Do 4dπ and 4fπ cross in NaHe¹²⁺?

An electron in ℝ³ has H = −½Δ − 11/r_A − 2/r_B in atomic units, with A and B fixed R apart. In ξ = (r_A+r_B)/R and η = (r_B−r_A)/R, the level 4dπ has axial angular momentum m = 1, one node in ξ and one node in η, and 4fπ has m = 1, no node in ξ and 2 nodes in η (the names are those of the united atom). Are their energies E(R) ever equal?

Bounds are rounded outwards (lower ones down, upper ones up). The column "apart by at least" and the percentage come from the printed bounds.

4dπ starts from charge 13's 4d as −169/32 − 0.5533R². 3pπ and 4dπ never cross, so at large R they end at −121/18 (n = 3 on A) and −121/32 (n = 4 on A), 4dπ with parabolic numbers n₁ = 1, n₂ = 1. There it is about −121/32 − 2/R.
4fπ starts from charge 13's 4f as −169/32 − 0.2766R². 2pπ, 3dπ and 4fπ never cross, so at large R they end at −121/8 (n = 2 on A), −121/18 (n = 3 on A) and −121/32 (n = 4 on A), 4fπ with parabolic numbers n₁ = 0, n₂ = 2. There it is about −121/32 − 2/R − 24/(11R²).
These series put 4dπ lower at small R and 4fπ lower at large R.

With E = −2p²/R², 2r_Ar_B(H−E) is the sum of X = −∂(ξ²−1)∂ + 1/(ξ²−1) + p²(ξ²−1) − 13Rξ on ξ > 1 and Y = −∂(1−η²)∂ + 1/(1−η²) + p²(1−η²) − 9Rη on |η| < 1. 4dπ pairs X's second eigenvalue α with Y's second β, and 4fπ the lowest with the third. As α + β grows with p and vanishes at the level, a level is above a trial energy exactly when its α + β > 0 there. On Laguerre and Legendre series, X and Y are diagonal plus a sum of squares. Dropping the squares beyond a cut gives exact floors under α and β, and zeroing the coefficients beyond it gives ceilings.
At R = 0.25 and p = 0.407, 4dπ has α ≤ −6.158 and β ≤ 6.151, so α + β ≤ −0.007; 4fπ has α ≥ −12.125 and β ≥ 12.130, so α + β ≥ 0.005. So 4dπ < −2(0.407/0.25)² < 4fπ.
At R = 0.4 and p = 0.652, 4dπ has α ≥ −6.367 and β ≥ 6.372, so α + β ≥ 0.005; 4fπ has α ≤ −12.36 and β ≤ 12.34, so α + β ≤ −0.02. So 4fπ < −2(0.652/0.4)² < 4dπ.
Hence they cross between 0.25 and 0.4. At 0.4, cuts at N Laguerre and L Legendre terms give:
N | L | 4fπ | 4dπ | apart by at least | time
3 | 4 | [−5.46, −5.31] | [−5.48, −5.27] | overlap | 6 ms
4 | 6 | [−5.3250, −5.3248] | [−5.3109, −5.3100] | 0.0139 | 5 ms

Bisecting [0.25, 0.4], with cuts that enclose each level to 1/30 of their difference before rounding:
R | 4dπ | 4fπ | lower | N, L (each the larger of the two levels')
0.3 | [−5.3097, −5.3096] | [−5.3061, −5.3060] | 4dπ | 6, 6
0.35 | [−5.3119, −5.3117] | [−5.3149, −5.3148] | 4fπ | 6, 6
0.32 | [−5.3109, −5.3108] | [−5.3095, −5.3093] | 4dπ | 6, 6
0.34 | [−5.3116, −5.3115] | [−5.3130, −5.3129] | 4fπ | 6, 6
0.33 | [−5.31128, −5.31126] | [−5.31116, −5.31115] | 4dπ | 8, 7
0.335 | [−5.31145, −5.31143] | [−5.31206, −5.31205] | 4fπ | 6, 7
0.332 | [−5.31135, −5.31134] | [−5.31152, −5.31151] | 4fπ | 7, 7
0.331 | [−5.311309, −5.311307] | [−5.311334, −5.311332] | 4fπ | 9, 7
A crossing lies in [0.33, 0.331], a range of 0.30%. The product RE falls as R grows, by the virial theorem, so the energy there is between 0.331×(−5.3114)/0.33 ≥ −5.328 and 0.33×(−5.3112)/0.331 ≤ −5.295, using long cuts for 4dπ's floor at 0.331 and its ceiling at 0.33.

There, uncertified, 4dπ has kinetic energy 5.323, ⟨ξ⟩ = 4.82 and ⟨η⟩ = −0.05 in its eigenfunctions of X and Y, and 4fπ has 5.371, 6.48 and −0.05, so the slopes differ by 0.048/0.330 ≈ 0.15. Both have m = 1, yet the non-crossing rule fails, because α is a further conserved quantity: about −6.26 for 4dπ and −12.2 for 4fπ.

Since RE falls, on a stretch [x, y] the difference 4dπ − 4fπ is at least (y × 4dπ's floor at y − x × 4fπ's ceiling at x)/y:
on [0.772, 0.8], (0.772×5.42 − 0.8×5.19)/0.8 ≥ 0.0403;
on [0.748, 0.772], (0.748×5.41 − 0.772×5.2)/0.772 ≥ 0.0418;
on [0.726, 0.748], (0.726×5.41 − 0.748×5.21)/0.748 ≥ 0.0408;
on [0.707, 0.726], (0.707×5.4 − 0.726×5.22)/0.726 ≥ 0.0386;
on [0.69, 0.707], (0.69×5.4 − 0.707×5.23)/0.707 ≥ 0.0401;
on [0.674, 0.69], (0.674×5.39 − 0.69×5.24)/0.69 ≥ 0.0250;
on [0.66, 0.674], (0.66×5.39 − 0.674×5.25)/0.674 ≥ 0.0280;
on [0.4, 0.4001], (0.4×5.324 − 0.4001×5.311)/0.4001 ≥ 0.0116.
With 80 more such stretches, not shown, that excludes a crossing from 0.4 to 0.8.